Order of two Bloch levels at k = (1, 0, 0) in a base-centred orthorhombic lattice with space group Cmcm

A particle in the infinite continuum has H = −∇² + V, with

V = 1.5 C₁ + 1.5 C₂ − 0.6 C₃
C₁ = cos x cos y
C₂ = cos x sin y sin z
C₃ = cos 2y

The coordinates are the phases bᵢ·r of the conventional cell's reciprocal basis, so ∇² = ∂x² + 1.5∂y² + 2∂z², with energies in units of ħ²b₁²/2m. Reciprocal vectors G = (h, j, l) have integer entries with h + j even, and |G|² = h² + 1.5j² + 2l².

At Bloch vector k = (1, 0, 0), sector A is even under (x, y, z) → (−x, y, z), (x, −y, z + π) and (x, y, −z + π). Sector B is even under (x, −y, z + π) and (x, −y, −z), and odd under (−x, y, z). Bound their lowest levels, E_A and E_B, and Δ = E_B − E_A.

Bounds are rounded outwards (lower ones down, upper ones up). Percentages, and bounds on Δ for this V, come from the printed numbers.

Term by term V ≥ −(1.5×1 + 1.5×1 + 0.6×1) = −3.6, and subdividing the cell proves V ≥ v = −2.39.

Sector A has symmetrized waves of kinetic energy 1, 1.5, 3.5, …, of which eight are needed.

function | kinetic energy t | mean square
f₁ = cos x | 1 | 1/2
f₂ = cos y | 1.5 | 1/2
f₃ = sin y sin z | 3.5 | 1/4
f₄ = cos 2x cos y | 5.5 | 1/4
f₅ = cos x cos 2y | 7 | 1/4
f₆ = cos 2x sin y sin z | 7.5 | 1/8
f₇ = cos x sin 2y sin z | 9 | 1/8
f₈ = cos 3y | 13.5 | 1/2

C₁f₁ = (1/2) f₂ + (1/2) f₄
C₂f₁ = (1/2) f₃ + (1/2) f₆
C₃f₁ = f₅
Vf₁ = 0.75 f₂ + 0.75 f₃ + 0.75 f₄ − 0.6 f₅ + 0.75 f₆
C₁f₂ = (1/2) f₁ + (1/2) f₅
C₂f₂ = (1/2) f₇
C₃f₂ = (1/2) f₂ + (1/2) f₈
Vf₂ = 0.75 f₁ − 0.3 f₂ + 0.75 f₅ + 0.75 f₇ − 0.3 f₈

So f₁ has energy θ = 1, and squared couplings (after normalization) w₂ = 0.75² = 0.5625, w₃ = 0.75²/2 = 0.28125, w₄ = 0.75²/2 = 0.28125, w₅ = 0.6²/2 = 0.18 and w₆ = 0.75²/4 = 0.140625. Orthogonal to f₁ and f₂, H ≥ t + v ≥ 3.5 − 2.39 = 1.11. So E = 0 is a lower bound if the Schur complement of H − E on f₁ and f₂ is nonnegative. Each other function lowers that by at most the product of its couplings over t + v − E, which leaves 1/2 × [[a, b], [b, c]], with
a = 1 − 0.28125/1.11 − 0.28125/3.11 − 0.18/4.61 − 0.140625/5.11 ≥ 0.589
c = 1.2 − 0.28125/4.61 − 0.140625/6.61 − 0.09/11.11 ≥ 1.109
|b| = |0.75 + 0.225/4.61| ≤ 0.799
As a > 0 and ac ≥ b², E_A ≥ 0. From above, f₁ + u f₂ has energy (1 + 1.5 u + 1.2 u²)/(1 + u²), and u = −0.88 gives E_A ≤ 0.35.

Sector B starts at t = 1, 5.5, 7, …, of which nine are needed.

function | t | mean square
g₁ = sin x | 1 | 1/2
g₂ = sin 2x cos y | 5.5 | 1/4
g₃ = sin x cos 2y | 7 | 1/4
g₄ = sin 2x sin y sin z | 7.5 | 1/8
g₅ = sin 3x | 9 | 1/2
g₆ = sin x sin 2y sin z | 9 | 1/8
g₇ = sin 3x cos 2y | 15 | 1/4
g₈ = sin 3x sin 2y sin z | 17 | 1/8
g₉ = sin 2x cos 3y | 17.5 | 1/4

C₁g₁ = (1/2) g₂
C₂g₁ = (1/2) g₄
C₃g₁ = g₃
Vg₁ = 0.75 g₂ − 0.6 g₃ + 0.75 g₄
C₁g₂ = (1/4) g₁ + (1/4) g₃ + (1/4) g₅ + (1/4) g₇
C₂g₂ = (1/4) g₆ + (1/4) g₈
C₃g₂ = (1/2) g₂ + (1/2) g₉
Vg₂ = 0.375 g₁ − 0.3 g₂ + 0.375 g₃ + 0.375 g₅ + 0.375 g₆ + 0.375 g₇ + 0.375 g₈ − 0.3 g₉

Here θ = 1, and w₂ = 0.75²/2 = 0.28125, w₃ = 0.6²/2 = 0.18 and w₄ = 0.75²/4 = 0.140625. Keeping g₁ and g₂, with E = 0.841 below 7 − 2.39:
a = 0.159 − 0.18/3.769 − 0.140625/4.269 ≥ 0.0783
c = 2.1795 − 0.0703125/3.769 − (45/256)/5.769 − 0.0703125/11.769 − (9/256)/13.769 − 0.045/14.269 ≥ 2.1186
|b| = |0.375 + 0.1125/3.769| ≤ 0.4049
As a > 0 and ac ≥ b², E_B ≥ 0.841. From above, g₁ + u g₂ has energy (1 + 0.75 u + 2.6 u²)/(1 + 0.5 u²), and u = −0.18 gives E_B ≤ 0.935.

So far 0.491 ≤ Δ ≤ 0.935, which already puts A lower. Now let P project on a sector's n functions of least kinetic energy, listed above or not. Ritz's upper bound ignores the rest. Schur's lower bound keeps the couplings to them, but lowers V to −2.39 among them. Aronszajn's lowers W = V + 2.39 ≥ 0 to WP(PWP)⁻¹PW, and also bounds the second level, which Temple's inequality needs.

sector | n | Ritz (upper) | Schur | Aronszajn | Temple | (upper − best lower)/splitting | time
A | 1 | 1.00 | −1.19 | −0.95 | no bound | 277% | 5 ms
A | 3 | 0.30 | 0.12 | 0.14 | −0.25 | 23% | 5 ms
A | 9 | 0.1796 | 0.1737 | 0.1739 | 0.1366 | 0.81% | 5 ms
A | 22 | 0.174824 | 0.174734 | 0.174735 | 0.173525 | 0.013% | 6 ms
A | 49 | 0.17474282 | 0.17474250 | 0.17474250 | 0.17473511 | 4.5×10⁻⁵% | 9 ms
B | 1 | 1.00 | 0.79 | 0.81 | 0.73 | 27% | 4 ms
B | 3 | 0.899 | 0.867 | 0.868 | 0.864 | 4.4% | 4 ms
B | 7 | 0.87905 | 0.87826 | 0.87828 | 0.87643 | 0.11% | 4 ms
B | 16 | 0.878395 | 0.878364 | 0.878364 | 0.878238 | 0.0044% | 5 ms
B | 36 | 0.87836749 | 0.87836737 | 0.87836737 | 0.87836647 | 1.7×10⁻⁵% | 7 ms

Hence 0.70362455 ≤ Δ ≤ 0.70362499, and A is lower. Among all the levels at this k (uncertified), E_A is band 1 and E_B is band 2.

First-order perturbation theory gives Δ = 0, missing the splitting. Second order gives 1 − 0.5625/0.5 − 0.28125/2.5 − 0.28125/4.5 − 0.18/6 − 0.140625/6.5 ≈ −0.3516 for A, which is provably too low, by about 75% of |Δ|. For B it gives 1 − 0.28125/4.5 − 0.18/6 − 0.140625/6.5 ≈ 0.8859, which is provably too high, by about 1.1% of |Δ|.

With λV in place of V, the two unrounded second-order sums predict Δ ≈ 1.2375 λ².

λ | predicted | certified Δ
−1 | 1.24 | [0.492, 0.493]
0.25 | 0.0773 | [0.0776, 0.0777]
0.5 | 0.309 | [0.259, 0.260]
1 | 1.24 | [0.703, 0.704]
2 | 4.95 | [1.58, 1.59]
4 | 19.8 | [2.98, 2.99]